Effective mass along ∇x from the ground state's density, in a body-centred cubic lattice with space group Ia3̄d

In the infinite continuum, H = −∇² + (∇²√ρ)/√ρ has ground state √ρ, where

ρ = 1 − 0.5 C₁
C₁ = cos 3x sin 3y sin 2z + cyclic

For small k along ∇x the lowest band is φ|k|². Bound φ = m/m*, which is also a mean-field condensate's superfluid fraction at this density. “+ cyclic” adds the two images, under x → y → z → x, of all the terms before it in its sum.

Bounds and percentage ranges are rounded outwards (lower limits down, upper ones up). Percentages come from the printed numbers.

For periodic u, the state √ρ exp(iκ(x + u)) has energy κ²J, where J = ⟨ρ|∇(x + u)|²⟩ is a mean over the cell. The best u is exact to order κ², so φ = min J. Subdividing the cell proves 0.32 ≤ ρ ≤ 1.76, so φ ≥ 0.32. By Cauchy–Schwarz, any conserved current also gives a lower bound. A uniform one gives φ ≥ 1/⟨1/ρ⟩ ≥ 0.88, and straight streamlines (Leggett) the mean of each line's harmonic mean, φ ≥ 0.88. At fixed x, ρ averages to 1, so no u(x) improves on φ ≤ 1.

Any u has a residual r = ∇·ρ∇(x + u), and correcting it would lower J by exactly ⟨r (−∇·ρ∇)⁻¹ r⟩. Replacing ρ there by its extremes puts the minimum between J − R/0.32 and J − R/1.76, where R = ⟨r (−∇²)⁻¹ r⟩. These 15 waves are needed, with −∇²f = tf:

wave | t | mean square
f₁ = sin 3x sin 3y sin 2z − cos 3x sin 2y cos 3z | 22 | 1/4
f₂ = cos 2x cos 3y sin 3z | 22 | 1/8
f₃ = sin 4x | 16 | 1/2
f₄ = cos 6x cos y sin z | 38 | 1/8
f₅ = cos x sin 6y cos z − sin x sin y sin 6z | 38 | 1/4
f₆ = sin 6x cos 4y − sin 6x cos 4z | 52 | 1/2
f₇ = sin 4x cos 6y − sin 4x cos 6z | 52 | 1/2
f₈ = cos 6x cos 5y sin z + cos 6x cos y sin 5z | 62 | 1/4
f₉ = cos 5x sin 6y cos z − sin 5x sin y sin 6z | 62 | 1/4
f₁₀ = cos x sin 6y cos 5z − sin x sin 5y sin 6z | 62 | 1/4
f₁₁ = sin 6x cos 6y + sin 6x cos 6z | 72 | 1/2
f₁₂ = cos 6x cos 5y sin 5z | 86 | 1/8
f₁₃ = cos 5x sin 6y cos 5z − sin 5x sin 5y sin 6z | 86 | 1/4
f₁₄ = sin 6x cos 6y cos 4z + sin 6x cos 4y cos 6z | 88 | 1/4
f₁₅ = sin 4x cos 6y cos 6z | 88 | 1/8

∇x·∇C₁ = −3 f₁ + 2 f₂. So u = 0 has r = 1.5 f₁ − f₂ and R = 1.5²×(1/4)/22 + 1²×(1/8)/22 ≈ 0.03125, giving 0.902 ≤ φ ≤ 0.983. Next vary u in f₁ and f₂.

−∇·(C₁∇f₁) = (19/4) f₄ + (19/8) f₅ + (13/4) f₆ − (31/4) f₈ − (31/8) f₉ − (31/8) f₁₀ − (9/2) f₁₁ + (43/4) f₁₂ + (43/8) f₁₃ + (11/2) f₁₄
−∇·(C₁∇f₂) = f₃ + (19/8) f₅ + (13/4) f₇ + (31/8) f₉ − (31/8) f₁₀ − (43/8) f₁₃ − (11/2) f₁₅

With coefficients c₁ and c₂, J = 1 − 0.75 c₁ + 0.25 c₂ + 5.5 c₁² + 2.75 c₂². Near its minimum, u = 0.068 f₁ − 0.045 f₂ has J ≈ 0.96875 and
r = 0.004 f₁ − 0.01 f₂ − 0.0225 f₃ + 0.1615 f₄ + 0.0273125 f₅ + 0.1105 f₆ − 0.073125 f₇ − 0.2635 f₈ − 0.2189375 f₉ − 0.0445625 f₁₀ − 0.153 f₁₁ + 0.3655 f₁₂ + 0.3036875 f₁₃ + 0.187 f₁₄ + 0.12375 f₁₅.
Then R ≈ 0.00150 (its largest parts being 19% from f₈, 18% from f₁₃ and 13% from f₁₂), so 0.9640 ≤ φ ≤ 0.9679. The best u has the symmetry of ∇x·∇ρ, and all such waves up to a cutoff give:

symmetrized waves in u | J ≤ | φ ≥ | φ ≤ | width/(1 − φ) | time
13 with t ≤ 22 | 0.9688 | 0.9640 | 0.9679 | 12% | 5 ms
31 with t ≤ 38 | 0.9687 | 0.9642 | 0.9679 | 11% | 1 ms
70 with t ≤ 66 | 0.9680 | 0.9653 | 0.9675 | 6.7% | 2 ms
158 with t ≤ 114 | 0.96712 | 0.96682 | 0.96707 | 0.76% | 12 ms
353 with t ≤ 194 | 0.967012 | 0.966981 | 0.967006 | 0.076% | 12 ms

So 1.034119 ≤ m*/m ≤ 1.034147. Second order in ρ − 1 gives 1 − 0.03125, which is provably too high, by 5.2% to 5.4% of 1 − φ.

Changing the modulation gives:

ρ | second order | certified φ
1 − 0.25 C₁ | 0.9922 | [0.9920, 0.9921]